Second-order bounds on the valence s population of C in triplet SiC

SiC has a bond of 1.71 Å, with z pointing from Si to C. Ĥ is the Coulomb Hamiltonian of 8 electrons (12 more are frozen) in 8 orbitals: 5σ² 6σ² 2π³ 7σ¹ of Hartree–Fock (ROHF) in cc-pVTZ, and the 3 virtual combinations closest to the STO-3G space. Its rounded integrals define a finite-basis problem, not the continuum one. Energies are in Eh, with totals counted from E(ROHF) = −326.623 Eh. The spin-averaged Fock levels are 5σ −0.831 (64% on C), 6σ −0.461 (87% on Si), 2π −0.332/−0.171, 7σ −0.199 (88% on C), 3π 0.202/0.204 and 8σ 0.580 (65% on Si). Percentages are uncertified weights of orbitals on atoms and, below, of vectors in excitations i → a of the ROHF determinant (only the largest are listed).

ψ is the lowest of 592 ³B₂ states (in C₂v), and A is the valence s population of C, the number of electrons in that atomic orbital. Operators are projected on these states. Atomic orbitals are the valence STO-3G functions, projected on the active orbitals and Löwdin-orthogonalized. Enclose ⟨A⟩ in ψ with a width quadratic in the error of the trial states φ: configuration interaction truncated by excitation rank. A sharp floor under the second level may be used. Bounds are rounded outwards. Widths are taken from the printed bounds; other table entries, intermediate steps and diagnostics use unrounded values.

As exceptions, shares of the width and ratios quoted in the text come from the printed numbers. The bound s on the sine of φ's angle to ψ is rounded up.

The one-electron matrix of A has the rounded eigenvalues 0 (×7), 1. Filling the unrounded ones from either end with 5 up spins and 3 down spins gives A₋ = 0 ≤ A ≤ A₊ = 2. The second ³B₂ level (58% 6σ → 7σ), rounded down, is β = 0.069. A verified Cholesky factorization of Ĥ − β plus a rank-one term proves that only ψ lies below it (this step needs the whole matrix, and is not timed below). Let E and a be the means in φ, r = (Ĥ − E)φ, σ = ‖r‖ and f = (A − a)φ. By Temple and Eckart, the sine of φ's angle to ψ is at most s = σ/√(σ² + (β − E)²).

For x ⊥ φ, subtracting [Ĥ, |x⟩⟨φ| − |φ⟩⟨x|] from A leaves ⟨A⟩ unchanged since ψ is an eigenstate (the hypervirial theorem). In φ, the mean becomes a′ = a − 2⟨r, x⟩ and the spread ρ = ‖f − Kx‖, where K is Ĥ − E projected off φ. Splitting ψ along and across φ then puts ⟨A⟩ between a′ ∓ 2sρ + s²(A∓ − a′ ∓ 2σ‖x‖), and solving Kx ≈ f removes the term linear in s.

CISDTQ has E = −0.0781 and σ = 0.01733, so s = 0.01733/√(0.01733² + 0.1471²) ≈ 0.118. It has a = 1.5723, ‖f‖ = 0.5719 and ⟨r, f⟩ = −9.99×10⁻⁵. On f, K has mean 0.75760 and root mean square 0.85984, so the best multiple is x = (0.75760/0.85984²) f = 1.02 f, with ρ = 0.5719×√(1 − (0.75760/0.85984)²) ≈ 0.270. With x minimizing ρ among m vectors f, Kf, …:
m | ms | ρ | ‖x‖ | a′ | 2sρ | lower | upper
0 | – | 0.572 | 0 | 1.5723 | 0.134 | 1.41 | 1.72
1 | 0.9 | 0.270 | 0.586 | 1.5725 | 0.0633 | 1.48 | 1.65
2 | 2 | 0.163 | 0.931 | 1.5722 | 0.0380 | 1.51 | 1.62
4 | 3 | 0.0889 | 1.22 | 1.5724 | 0.0208 | 1.529 | 1.600
8 | 5 | 0.0226 | 1.51 | 1.5725 | 0.00529 | 1.544 | 1.585
16 | 7 | 0.000425 | 1.56 | 1.5725 | 9.94×10⁻⁵ | 1.550 | 1.580
32 | 11 | 1.24×10⁻⁷ | 1.56 | 1.5725 | 2.90×10⁻⁸ | 1.550 | 1.580

At m = 16 the bounds are 1.5725 − 9.94×10⁻⁵ − 0.0137×(1.573 + 0.054) and 1.5725 + 9.94×10⁻⁵ + 0.0137×(0.427 + 0.054). The two terms in ρ are then 0.66% of the width, against 86% at m = 0. The last x is 42% 6σ → 7σ, 26% 5σ → 7σ and 7.2% 2π → 3π, and its largest contributions to a′ − a are 9.4×10⁻⁵ (5σ 6σ 2π³ → 7σ 3π³ 8σ), 7.0×10⁻⁵ (5σ 6σ 2π³ → 3π³ 8σ²) and 6.0×10⁻⁵ (6σ 2π³ 7σ → 3π³ 8σ²).

Diagonalization gives 1.5725, from which these errors are counted. Each row uses the first m within 15% of its best width, and the last column divides its width by 0.0176, the distance from ROHF's 1.5549 to the uncertified true 1.5725 (A₋ or A₊ marks a bound no better than that):
φ | dimension | σ | s | error of a | of the last a′ | width at m = 0 | m used | lower | upper | relative width
ROHF | 1 | 0.284 | 0.972 | −0.018 | 0.053 | 2.0 | 0 | A₋ | A₊ | 110
CIS | 14 | 0.278 | 0.967 | −0.015 | 0.049 | 2.0 | 0 | A₋ | A₊ | 110
CISD | 91 | 0.0990 | 0.573 | −0.0070 | 0.00097 | 1.7 | 8 | 0.92 | 1.85 | 53
CISDT | 288 | 0.0692 | 0.432 | −0.0011 | 0.00035 | 1.3 | 8 | 1.21 | 1.72 | 29
CISDTQ | 502 | 0.0173 | 0.118 | −0.00017 | 1.6×10⁻⁵ | 0.31 | 16 | 1.550 | 1.580 | 1.7
CISDTQ5 | 582 | 0.00598 | 0.0407 | 2.4×10⁻⁷ | 3.0×10⁻⁶ | 0.097 | 16 | 1.5698 | 1.5733 | 0.20

For ROHF and CIS the commutator gains less than 15%. From CIS to CISDTQ5, s falls 24-fold, the plain width 21-fold and the corrected one 570-fold. The ROHF value, 1.55486, is first excluded by CISDTQ5, and that proves that correlation in this space raises ⟨A⟩ by 0.0149 to 0.0185. Of the uncertified shift, 0.0176, changes of occupation (chiefly 6σ −0.060, 2π −0.102, 7σ +0.023, 3π +0.135 and 8σ +0.021) supply −0.0104. The other 0.0280 is off-diagonal, A_pq times the density matrix, with its largest terms from 6σ–7σ (2×0.148×0.102 ≈ 0.030), 5σ–7σ (2×0.318×(−0.00776) ≈ −0.0049) and 7σ–8σ (2×0.154×0.0147 ≈ 0.0045).

Changing Si–C from 1.71 Å, with new orbitals, CISDTQ5 gives:
Si–C | ROHF | range | s | m | ρ | a′ | lower | upper
1.50 Å | 1.444 | [0, 2] | 0.030 | 16 | 0.00020 | 1.4658 | 1.4645 | 1.4664
2.00 Å | 1.727 | [0, 2] | 0.055 | 16 | 0.00085 | 1.7025 | 1.6972 | 1.7036
2.30 Å | 1.881 | [0, 2] | 0.062 | 16 | 0.0010 | 1.7959 | 1.7888 | 1.7969
2.70 Å | 1.968 | [0, 2] | 0.056 | 16 | 0.0014 | 1.8905 | 1.8845 | 1.8911

So ⟨A⟩ rises at each step from 1.50 Å to 2.70 Å.